Frustrating spins 1/2 on a ring of 4 linked triangles

All 12 sites have spin s = 1/2. H = Σ J Sᵢ·Sⱼ over 16 bonds:
J = 1 on 1–2, 2–3, 4–5, 5–6, 7–8, 8–9, 10–11, 11–12
J = −1 on 1–12, 3–4, 6–7, 9–10
J = x on 1–3, 4–6, 7–9, 10–12
As x rises from 0, bound the first point x* at which the ground state's total spin changes.

Bounds are rounded outwards (lower ones down, upper ones up), and the intercepts and slopes of the states' lines are rounded up. Percentages come from the printed bounds.

Write H = A + xB. For x ≤ 0, Lieb–Mattis applies to the sublattices {1,3,4,6,7,9,10,12} and {2,5,8,11}, of spins 8×1/2 = 4 and 4×1/2 = 2, so S = 2. Let E be the lowest energy with S = 2, and F that of the other 6 sectors. Certified diagonalization (<0.1 s) gives, at x = 0:
S | multiplets | energy ≥ | slope ⟨B⟩ ≤
0 | 132 | −4.357 | 0.795
1 | 297 | −4.367 | 0.802
2 | 275 | −4.620 | 0.983
3 | 154 | −3.321 | 0.987
4 | 54 | −1.951 | 0.992
5 | 11 | −0.501 | 1.001
The one sector left out has energy ≥ 0.999.

Split B into solvable pieces:
  S₁·S₃ ≥ −(1/2)×(1/2 + 1) = −0.75; likewise S₄·S₆, S₇·S₉ and S₁₀·S₁₂
So B ≥ −4×0.75 = −3. By Weyl, F ≥ −4.367 − 3x while E's state at x = 0 gives E ≤ −4.619 + 0.983x, so x* ≥ 0.252/3.983 ≥ 0.0632.

E and F are concave, so they lie above their chords and below their states' lines ⟨A⟩ + x⟨B⟩. The spin holds while one of E's lines is under F's chords, and has changed once one of F's lines is under E's chords. A coarse scan first finds the spin changed at x = 1, so start there.
x = 1: E ≥ −3.69 with line −4.129 + 0.441x, and F ≥ −3.87 (S = 0) with line −3.595 − 0.273x.
  −4.619 + 0.983x minus F's chord is −0.252 at 0 and 0.234 at 1, so x* ≥ 1×0.252/0.486 ≥ 0.51.
  −3.595 − 0.273x minus E's chord is 1.025 at 0 and −0.178 at 1, so x* ≤ 1×1.025/1.203 ≤ 0.86.
x = 0.7: E ≥ −3.941 with line −4.6 + 0.944x, and F ≥ −3.906 (S = 0) with line −4.176 + 0.387x.
  [0, 0.7] is safe: at worst, at 0.7, −3.939 < −3.906.
  −4.6 + 0.944x minus F's chord is −0.0332 at 0.7 and 0.214 at 1, so x* ≥ 0.7 + 0.3×0.0332/0.2472 ≥ 0.740.
  −4.176 + 0.387x minus E's chord is 0.0359 at 0.7 and −0.099 at 1, so x* ≤ 0.7 + 0.3×0.0359/0.1349 ≤ 0.780.
x = 0.8: E ≥ −3.848 with line −4.579 + 0.915x, and F ≥ −3.875 (S = 0) with line −4.068 + 0.244x.
  −4.579 + 0.915x minus F's chord is −0.0325 at 0.7 and 0.028 at 0.8, so x* ≥ 0.7 + 0.1×0.0325/0.0605 ≥ 0.753.
  −4.068 + 0.244x minus E's chord is 0.0438 at 0.7 and −0.0248 at 0.8, so x* ≤ 0.7 + 0.1×0.0438/0.0686 ≤ 0.764.
x = 0.76: E ≥ −3.8845 with line −4.5904 + 0.9289x, and F ≥ −3.8851 (S = 0) with line −4.1174 + 0.3059x.
  −4.5904 + 0.9289x minus F's chord is −0.03417 at 0.7 and 0.000664 at 0.76, so x* ≥ 0.7 + 0.06×0.03417/0.034834 ≥ 0.7588.
  −4.1174 + 0.3059x minus E's chord is 0.03773 at 0.7 and −0.000416 at 0.76, so x* ≤ 0.7 + 0.06×0.03773/0.038146 ≤ 0.7594.

So 0.7588 ≤ x* ≤ 0.7594. The width is 0.079% of the lower end, and Weyl's bound reached 8.3% of that end. To first order in x, S = 1 would cross at (−4.367 + 4.62)/(0.983 − 0.802) ≈ 1.40. Classical spins start to cant near 0.500. Further diagonalization finds a ground state with S = 0 at x = 0.761, 1, 1.5, 2, 3, 5 and 10.